Weighted clusters for the spin-1/2 XXZ model on a modulated body-centred cubic lattice, J = (0.5, 1), Δ = −0.5

Spins 1/2 sit on an infinite body-centred cubic lattice with a periodic pattern of couplings. Its 3D cell has four sites (A1 to A4), and A2(−1,0,1) is A2 shifted by (−1,0,1) cells. Each cell's 16 bonds form two symmetry classes:
class 1, J₁ = 0.5: A1–A2, A1–A2(−1,0,1), A1–A4, A1–A4(−1,−1,0), A2–A3, A2–A3(1,−1,0), A3–A4, A3–A4(−1,0,−1) (making separate nets)
class 2, J₂ = 1: A1–A2(−1,0,0), A1–A2(0,0,1), A1–A4(−1,0,0), A1–A4(0,−1,0), A2–A3(1,0,0), A2–A3(0,−1,0), A3–A4(−1,0,0), A3–A4(0,0,−1) (making separate nets)
H = Σ J (SˣᵢSˣⱼ + SʸᵢSʸⱼ + Δ SᶻᵢSᶻⱼ) counts each bond once, with Δ = −0.5 and ħ = 1. Bound the ground-state energy per site, e.

Bounds are rounded outwards (lower ones down, upper ones up), and a tiny safety margin can shift even round values. Gaps and percentages come from the printed numbers.

Let t₁, t₂ be the means of ⟨SˣSˣ + SʸSʸ⟩ over each class and z₁, z₂ those of ⟨SᶻSᶻ⟩ over each class. Then e = t₁ + 2t₂ − 0.5 z₁ − z₂. One bond splits by its total Sᶻ, with levels −0.1875, 0.3125, −0.0625 in class 1; −0.375, 0.625, −0.125 in class 2. Term by term, e ≥ −2 × 0.1875 − 2 × 0.375 = −1.1250.

Any state bounds e from above. These repeat a unit along the given cell vectors, perhaps with commuting or disjoint gates on top, so that interval arithmetic can evaluate them on the infinite lattice.
optimized unit | repeated by | e ≤
four unentangled spins | (1,0,0) (0,1,0) (0,0,1) | −0.75 + 10⁻⁶
four spins with 16 commuting gates exp(−iθSᶻSᶻ), one a bond, in local axes | (1,0,0) (0,1,0) (0,0,1) | −0.7576
one 16-site cluster | (2,0,1) (2,0,−1) (0,1,0) | −0.7544
one 16-site cluster joined by four 4-site gates | (2,1,0) (0,1,1) (0,1,−1) | −0.7573

For Anderson's cluster bound, spread one cell's total couplings, 4 for t₁, 8 for t₂, −2 for z₁ and −4 for z₂, over the matching terms in a cluster, to make an operator W. Averaged over its symmetry copies, ⟨W⟩ = 4e in the ground state, so e ≥ λ/4 for its lowest eigenvalue λ. The weights can be tuned, and other terms added with weights that cancel over equivalent places, since neither changes that average. These are six of 50 clusters tried with tuned weights, each the best trade-off of bound and simplicity in its size range, except V, picked as a weaker contrast:
I, a square with one of its 20 neighbours: A1, A2, A3, A2(−1,0,0), A4(−1,0,0)
II, a square with three of its 20 neighbours: A1, A2, A3, A2(−1,0,0), A4(−1,0,0), A1(0,0,−1), A3(0,−1,0)
III, a square with four of its 22 neighbours and one further site: A1, A2, A3(0,−1,0), A4(−1,−1,0), A2(−1,−1,0), A4(0,−1,−1), A1(0,−1,−1), A2(−1,0,0), A4(0,−1,0)
IV, a square with eight of its 20 neighbours: A1, A2, A3(0,−1,0), A4(0,−1,0), A1(1,0,0), A2(−1,0,0), A3(1,−1,0), A4(−1,−1,0), A1(0,0,−1), A2(0,0,1), A3(0,−1,1), A4(0,−1,−1)
V, a class-2 square with four of its 20 neighbours and four further sites: A1, A2(−1,0,0), A3, A4(−1,0,0), A2, A4, A1(−1,0,0), A3(−1,0,0), A1(1,0,0), A3(1,0,0), A2(−2,0,0), A4(−2,0,0)
VI, a square with nine of its 20 neighbours and one further site: A1, A2, A3, A2(−1,0,0), A4(−1,0,0), A1(0,0,−1), A3(0,−1,0), A1(−1,0,0), A3(−1,0,0), A4(−1,−1,0), A4(−1,0,−1), A1(−1,0,−1), A3(−1,−1,0), A4(−1,−1,−1)

The table has certified lower bounds on e, with the number of free weights in brackets. The gap is from a row's best bound to the best trial state's energy, relative to that energy's magnitude, 0.7576.
cluster | sites | bonds by class | equal weights | tuned weights | added pair terms | added four-site terms | gap | seconds
I | 5 | 2+4 | −0.8327 | −0.8327 (2) | −0.8325 (4) | −0.8325 (6) | 9.9% | 0.1
II | 7 | 4+6 | −0.8138 | −0.8122 (6) | −0.8118 (10) | −0.8118 (44) | 7.2% | 0.4
III | 9 | 6+6 | −0.8054 | −0.7978 (8) | −0.7954 (18) | not run | 5.0% | 0.6
IV | 12 | 10+12 | −0.7955 | −0.7899 (10) | −0.7898 (12) | not run | 4.3% | 3
V | 12 | 8+12 | −0.8013 | −0.7978 (2) | −0.7973 (10) | not run | 5.2% | 1
VI | 14 | 14+14 | −0.7915 | −0.7843 (24) | −0.7821 (70) | not run | 3.2% | 31
On VI, tuned weights close 21% of the gap from −0.7915 and added pair terms 6.5%.

Number the sites of IV from 1 to 12. Each row's terms share its weight evenly.
for | terms | equal weight | mean in a ground state of that W | tuned weight
t₁ | 1–2, 3–4 | 0.8 | −0.264 | 3.889
t₁ | 1–8, 2–7, 3–6, 4–5 | 1.6 | −0.275 | 0.456
t₁ | 5–10, 6–9, 7–12, 8–11 | 1.6 | −0.282 | −0.345
t₂ | 1–4, 2–3 | 4/3 | −0.276 | 5.669
t₂ | 1–6, 2–5, 3–8, 4–7 | 8/3 | −0.289 | 0.614
t₂ | 1–10, 2–9, 3–12, 4–11 | 8/3 | −0.284 | 2.065
t₂ | 9–12, 10–11 | 4/3 | −0.304 | −0.348
z₁ | 1–2, 3–4 | −0.4 | −0.020 | −2.945
z₁ | 1–8, 2–7, 3–6, 4–5 | −0.8 | −0.028 | 0.567
z₁ | 5–10, 6–9, 7–12, 8–11 | −0.8 | −0.037 | 0.378
z₂ | 1–4, 2–3 | −2/3 | −0.030 | −4.635
z₂ | 1–6, 2–5, 3–8, 4–7 | −4/3 | −0.042 | 0.753
z₂ | 1–10, 2–9, 3–12, 4–11 | −4/3 | −0.038 | −0.515
z₂ | 9–12, 10–11 | −2/3 | −0.056 | 0.397
Equal weights let t₂ be −0.304 on 9–12 but −0.276 on the equivalent 1–4. Tuning gives these two terms the weights −0.17 and 2.8, and both means become −0.280 in a mixture of the tuned W's lowest states. For total Sᶻ = 0, 1, 2, 3, 4, W's lowest levels are −3.1595, −3.1393, −3.0696, −2.9276, −2.6713, and no other sector goes below the least of them. With these rounded weights, interval Cholesky factorization proves W ≥ −3.1595, so e ≥ −0.7899.

The best lower bound is the table's entry for VI with added pair terms, whose certificate isn't printed. So −0.7821 ≤ e ≤ −0.7576, which is 0.0076 to 0.0321 below the unentangled state's −0.75. Quantum Monte Carlo on 1152 sites at temperature 1/40 gives an uncertified −0.7601 ± 0.0004, 90% of the way from the lower bound to the upper.
uncertified mean | optimum of cluster VI | best trial state | difference × coefficient in e
t₁ | −0.2664 | −0.2528 | 0.0136
t₂ | −0.2756 | −0.2600 | 0.0312
z₁ | −0.0181 | −0.0056 | −0.0063
z₂ | −0.0264 | −0.0124 | −0.0140
The last column adds up to 0.0245, which is cluster VI's gap.

Retuning cluster IV, without added terms, at other values of Δ gives these bounds, beside its uncertified means:
Δ | e ≥ | t₁ | t₂ | z₁ | z₂
−1.1 | −0.8251 | 0.00 | 0.00 | 0.25 | 0.25
−0.9 | −0.7571 | −0.27 | −0.27 | −0.02 | −0.02
−0.7 | −0.7726 | −0.27 | −0.28 | −0.03 | −0.03
−0.3 | −0.8092 | −0.27 | −0.28 | −0.03 | −0.04
−0.1 | −0.8308 | −0.27 | −0.28 | −0.03 | −0.04
0.3 | −0.8830 | −0.27 | −0.29 | −0.04 | −0.06
Used as a trial state at another Δ, the original ground state has energy e + (z₁ + 2z₂)(Δ + 0.5), which can't be below that row's bound. Since e ≤ −0.7576, Δ = 0.3 gives z₁ + 2z₂ ≥ (−0.8830 + 0.7576)/0.8 ≥ −0.157 and Δ = −0.9 gives z₁ + 2z₂ ≤ (−0.7571 + 0.7576)/(−0.4) ≤ −0.001.